Quantum free energy of scalar vibrations on the edge-decorated honeycomb lattice at T = 1/8

The infinite edge-decorated honeycomb lattice has sites A to E in each cell (r₁,r₂). The bonds are A–B, A–C, A–E(0,−1), B–D(−1,0), C–D, D–E and their translates, where a bare letter means cell 0. Each site has one displacement u, with mass 1 and a pinning energy (1/2)u². Bonds have energy ½κ(u − u′)², with κ = 1 on every bond. With ħ and Boltzmann's constant 1, bound W, the excess of the quantum over the classical free energy per mode.

Bounds are rounded outwards (lower ones down, upper ones up), and the gaps between them come from the printed numbers.

W is the mean of g = T ln(sinh y/y), y = 4√x, over the eigenvalues x = ω² of D, the matrix of force constants. As a sum of T ln(1 + x/ν²) over Matsubara frequencies ν, g(x) has derivatives of alternating sign. The absolute entries of D map the site weights (3, 2, 2, 3, 2) to (18, 12, 12, 18, 12), at most 6 times as much, so x ≤ 6, and pinning gives x ≥ 1.

Summing the squares in a row of Dᵏ gives the diagonal of D²ᵏ.
At A and D, D²: 4² + 3×1² = 19; D⁴: 19² + 3×7² + 3×1² = 511; D⁶: 97² + 3×41² + 3×11² + 6×1² = 14821; D⁸: 511² + 3×231² + 3×87² + 6×14² + 6×1² = 445093.
At B, C and E, D²: 3² + 2×1² = 11; D⁴: 11² + 2×7² + 4×1² = 223; D⁶: 47² + 2×41² + 4×10² + 4×1² = 5975; D⁸: 2×231² + 223² + 4×72² + 4×14² + 8×1² = 177979.

For k = 0, 1, …, the moments mₖ = ⟨xᵏ⟩ begin 1, 17/5, 71/5, 67, 1691/5, 8867/5, 47567/5, 258947/5. The means of (6 − x)xᵏ begin 13/5, 31/5, 91/5, 319/5, 1279/5, 1127. Those of (x − 1)xᵏ begin 12/5, 54/5, 264/5, 1356/5, 7176/5, 7740, and with both factors 18/5, 12, 228/5, 192.

A Gauss, Radau or Lobatto rule replaces the spectrum by a few weighted nodes with the same moments up to order K, fixing none, one or both ends of x's range as nodes. The others are the roots of a polynomial that is orthogonal under the weight which vanishes at those ends. The rule integrates a Hermite interpolant of g, whose remainder has one sign, so rules with a node at 1 give lower bounds and the others upper bounds.
K = 1: Lobatto gives (13/25) g(1) + (12/25) g(6) ≈ 0.125 + 0.409, so W ≥ 0.534.
   Gauss gives g(17/5), so W ≤ 0.586.
K = 2: Radau gives (11/35) g(1) + (24/35) g(9/2) ≈ 0.0754 + 0.4846, so W ≥ 0.5600.
   Radau gives (169/235) g(31/13) + (66/235) g(6) ≈ 0.3293 + 0.2395, so W ≤ 0.5688.
K = 3: Lobatto gives (37/175) g(1) + (81/140) g(10/3) + (21/100) g(6) ≈ 0.0507 + 0.3342 + 0.1791, so W ≥ 0.5640.
   Gauss, from the roots of 11x² − 78x + 109, gives 0.5446 g((39 − √322)/11) + 0.4554 g((39 + √322)/11) ≈ 0.2131 + 0.3529, so W ≤ 0.5660.
K = 4: Radau, from the roots of x² − 8x + 14, gives (1/7) g(1) + 0.4891806 g(4 − √2) + 0.3679623 g(4 + √2) ≈ 0.0342897 + 0.2371115 + 0.2936077, so W ≥ 0.56500.
   Radau, from the roots of 37x² − 221x + 268, gives 0.44206 g(1.6919) + 0.40466 g(4.2810) + (21/137) g(6) ≈ 0.15807 + 0.27667 + 0.13073, so W ≤ 0.56547.
K = 5: Lobatto, from the roots of 7x² − 50x + 78, gives (101/875) g(1) + 0.44402 g((25 − √79)/7) + 0.328553 g((25 + √79)/7) + (14/125) g(6) ≈ 0.027706 + 0.198269 + 0.243665 + 0.095517, so W ≥ 0.56515.
   Gauss, from the roots of 35x³ − 359x² + 1082x − 926, gives 0.32052 g(1.4702) + 0.36446 g(3.2503) + 0.315024 g(5.53664) ≈ 0.10328 + 0.20695 + 0.25505, so W ≤ 0.56528.
K = 6: Radau, from the roots of 14x³ − 161x² + 572x − 614, gives (29/315) g(1) + 0.370340 g(2.02119) + 0.2622055 g(3.865734) + 0.2753914 g(5.613074) ≈ 0.0220978 + 0.1507027 + 0.1674533 + 0.2249528, so W ≥ 0.565206.
   Radau, from the roots of 101x³ − 944x² + 2573x − 2006, gives 0.2567001 g(1.357674) + 0.366483 g(2.84269) + 0.2942224 g(5.146166) + (261/3160) g(6) ≈ 0.0779198 + 0.1897600 + 0.2271212 + 0.0704394, so W ≤ 0.565241.

Gaps are relative to the last row's midpoint, W ≈ 0.565, and K = 9 is skipped.
K | W ≥ | W ≤ | gap/W
6 | 0.565206 | 0.565241 | 0.0062%
7 | 0.5652222 | 0.5652317 | 0.0017%
8 | 0.5652268 | 0.5652295 | 0.00048%
10 | 0.56522787 | 0.56522811 | 4.2×10⁻⁵%
These rules and 20 exact moments took 0.07 s. The Wigner–Kirkwood series begins 17/15 − 568/225 + 34304/2835 − 1731584/23625 ≈ −62.59, with growing terms. Over a range of T, K = 8 gives:
T | W ≥ | W ≤
1/2 | 0.252542 | 0.252543
1/4 | 0.409660 | 0.409661
1/8 | 0.565226 | 0.565230
1/16 | 0.685964 | 0.685971
1/32 | 0.767992 | 0.768001

Doubling the mass of every A changes the moments to 1, 3, 56/5, 477/10, 2203/10, …, and K = 10 then gives 0.51743512 ≤ W′ ≤ 0.51743550. The reduced isotopic partition-function ratio r per A has ln r = 5(W − W′)/T, so 1.911694 ≤ ln r ≤ 1.911720, where Bigeleisen and Mayer's first-order formula gives 5.33.